A two-dimensional exciton moving across a magnetic field

An electron and a hole with mass ratio m_h/m_e = 1 have pseudomomentum K = 0.5 across a field B = 2, which puts their guiding centres K/B = 0.25 apart. In units with reduced mass and Coulomb coupling 1, their relative motion has H = ½p² + ½(x − 0.25)² + ½y² − 1/r. Enclose E, the lowest level with even parity under y → −y, in the 2D continuum.

Bounds, including intermediate ones, are rounded outwards (lower ones down, upper ones up), and each ε up to which W ≥ 0 is proved is rounded down. Gaps and percentages come from the printed numbers.

Expanded, H = H₀ − 1/r with H₀ = ½p² + ½r² − 0.25x + 0.03125. Its normal modes have Ω = 1 along x; Ω = 1 along y. So its spectrum in the sector starts at E₀ = 1.

Dropping the harmonic terms leaves the Coulomb level n = 1/2, so E ≥ −2. Giving 0.47p² to the attraction puts its level n = 1/2 at −2/0.94. Then H₀ − 0.47p² starts at 1·√0.06 ≥ 0.244. Together, E ≥ −1.884. From above, the trial function e^(−λr) with n, abs(m) = 1/2, 0 has ⟨H⟩ = 0.5λ² − 2λ + 0.03125 + 0.75/λ², and λ = 2.2 gives E ≤ −1.793.

To prove E ≥ ε, show that H − ε has no negative eigenvalue. For a share t of the kinetic energy, write H − ε = [t(p² + λ²)/2 − 1/r] + W. The bracket is diagonal in the Sturmians, which are Coulomb functions with the common exponent λ and ⟨1/r⟩ = 1. Its entries are tλn − 1, with n = radial nodes + |m| + ½, so only the first few are negative. If W ≥ 0, then W ≥ WP(PWP)⁻¹PW for any projector P (Aronszajn), and with P on a few Sturmians that leaves a finite matrix. For one function φ, with w = ⟨s, Wφ⟩ on each Sturmian s, the determinant changes sign, so that one negative eigenvalue is lifted, if ⟨φ, Wφ⟩ + Σw²/(tλn − 1) < 0. Sturmians left out of a table have w = 0.

Take t = 0.7417, λ = 2.5 and ε = −1.811. Then H₀ − 0.37085p² starts at 1·√0.2583 ≥ 0.50823. That is at least ε + tλ²/2 = 0.5068125, so W ≥ 0. For the single Sturmian φ with n, abs(m) = 1/2, 0,
  Wφ = [0.322875/r − 1.28275 + ½r² − 0.25x]φ.
The table has each operator's element between s and φ at λ = 1. By scaling, w is their sum with the weights −1.28275/2.5 = −0.5131, 0.5/2.5³ = 0.032 and −0.25/2.5² = −0.04, plus 0.322875 for s = φ.
s (n, abs(m)) | overlap | r² | x | w | tλn − 1 | w²/(tλn − 1)
1/2, 0 | 1/2 | 3/4 | 0 | 0.090325 | −0.072875 | −0.11195
3/2, 0 | −1/2 | −9/4 | 0 | 0.18455 | 1.781375 | 0.019119
3/2, 1 | 0 | 0 | 3/4 | −0.030000 | 1.781375 | 5.05e-4
5/2, 0 | 0 | 9/4 | 0 | 0.072000 | 3.635625 | 0.0014259
5/2, 1 | 0 | 0 | −√3/4 | 0.017321 | 3.635625 | 8.25e-5
7/2, 0 | 0 | −3/4 | 0 | −0.024000 | 5.489875 | 1.05e-4
The last column and ⟨φ, Wφ⟩ = 0.090325 add up to −3.9e-4 < 0. That lifts the bracket's only negative entry, so E ≥ −1.811.

A mixture φ = Σ c·s does better, at t = 0.97, λ = 2 and ε = −1.81. Then H₀ − 0.485p² starts at 1·√0.03 ≥ 0.17320. That covers ε + tλ²/2 = 0.13. With ⟨X⟩ for ⟨s, Xφ⟩ at λ = 2,
  w = ⟨s, Wφ⟩ = 0.06·n·c − 0.15875⟨1⟩ + 0.5⟨r²⟩ − 0.25⟨x⟩.
s (n, abs(m)) | c | ⟨1⟩ | ⟨r²⟩ | ⟨x⟩ | w | tλn − 1 | w²/(tλn − 1)
1/2, 0 | 15 | 3.5000 | 1.1250 | 0 | 0.45688 | −0.03 | −6.9580
3/2, 0 | 1 | −3.0000 | −3.0000 | 0 | −0.93375 | 1.91 | 0.45649
3/2, 1 | 0 | 0 | 0 | 2.2500 | −0.56250 | 1.91 | 0.16566
5/2, 0 | 0 | −0.50000 | 2.2500 | 0 | 1.2044 | 3.85 | 0.37677
5/2, 1 | 0 | 0 | 0 | −0.86603 | 0.21651 | 3.85 | 0.0122
7/2, 1 | 0 | 0 | 0 | −0.306186 | 0.076547 | 5.79 | 0.00101
9/2, 0 | 0 | 0 | −0.37500 | 0 | −0.18750 | 7.73 | 0.00455
Here Σ cw = 5.919 and the last column sums to −5.941. Their total is negative, so E ≥ −1.81.

Now P takes all Sturmians with n ≤ N. The upper bound is Rayleigh–Ritz's in the same shells, with its own λ, and both are checked in interval arithmetic.
N | functions | λ | t | lower | upper | gap/binding | seconds, given λ
1/2 | 1 | 2.4 | 0.788 | −1.8091 | −1.793 | 0.0057 | 0.03
3/2 | 3 | 1.9 | 0.99997 | −1.80834 | −1.8060 | 8.3e-4 | 0.02
5/2 | 6 | 2.4 | 0.7877 | −1.807988 | −1.80760 | 1.4e-4 | 0.03
9/2 | 15 | 2.4 | 0.7877 | −1.8079570 | −1.8079442 | 4.6e-6 | 0.04
13/2 | 28 | 3 | 0.5507 | −1.80795402 | −1.80795349 | 1.9e-7 | 0.05
The binding energy obeys 2.80795349 ≤ E₀ − E ≤ 2.80795402, and relative gaps use its lower end. The earlier lower bounds fall short of the best upper one by 6.8% (free atom), 2.7% (shared kinetic energy), 0.11% (one-function projection) and 0.073% (mixture).

Perturbation theory from −2 adds 7/32 at first order, and −0.03882 (|m| = 0) and −0.005127 (|m| = 1) at second order. Its total, −1.8252, is below the best lower bound by 0.61% of the binding energy.

At N = 5/2 and λ = 2.4, a small t leaves more Sturmians with tλn < 1, and a large t makes W ≥ 0 fail sooner:
t | 1/(tλ) | W ≥ 0 is proved up to ε = | lower
0.08 | 5.21 | 0.728 | none found
0.2 | 2.08 | 0.318 | −1.8147
0.4 | 1.04 | −0.378 | −1.8095
0.7877 | 0.529 | −1.8079 | −1.807988
0.89 | 0.468 | −2.232 | −2.232

The best Ritz function's moments (uncertified), with the first trial's in brackets, are ⟨1/r⟩ ≈ 4.26 (4.40), ⟨x²⟩ ≈ 0.149 (0.155), ⟨y²⟩ ≈ 0.148 (0.155) and ⟨x⟩ ≈ 0.0240 (0). The weights of abs(m) = 0, 1 and 2 are 0.9989, 0.0010 and 1.0e-6.

Other levels, bounded the same way:
sector | level | lower | upper | level − E ≥ | ≤
odd in y | 1 | 1.0516 | 1.0517 | 2.8595 | 2.8597

Varying K/B, which leaves E₀ the same:
K/B | binding at least | at most
0.025 | 2.8356 | 2.8360
0.15 | 2.8260 | 2.8261
0.25 | 2.8079 | 2.8080
0.325 | 2.7884 | 2.7885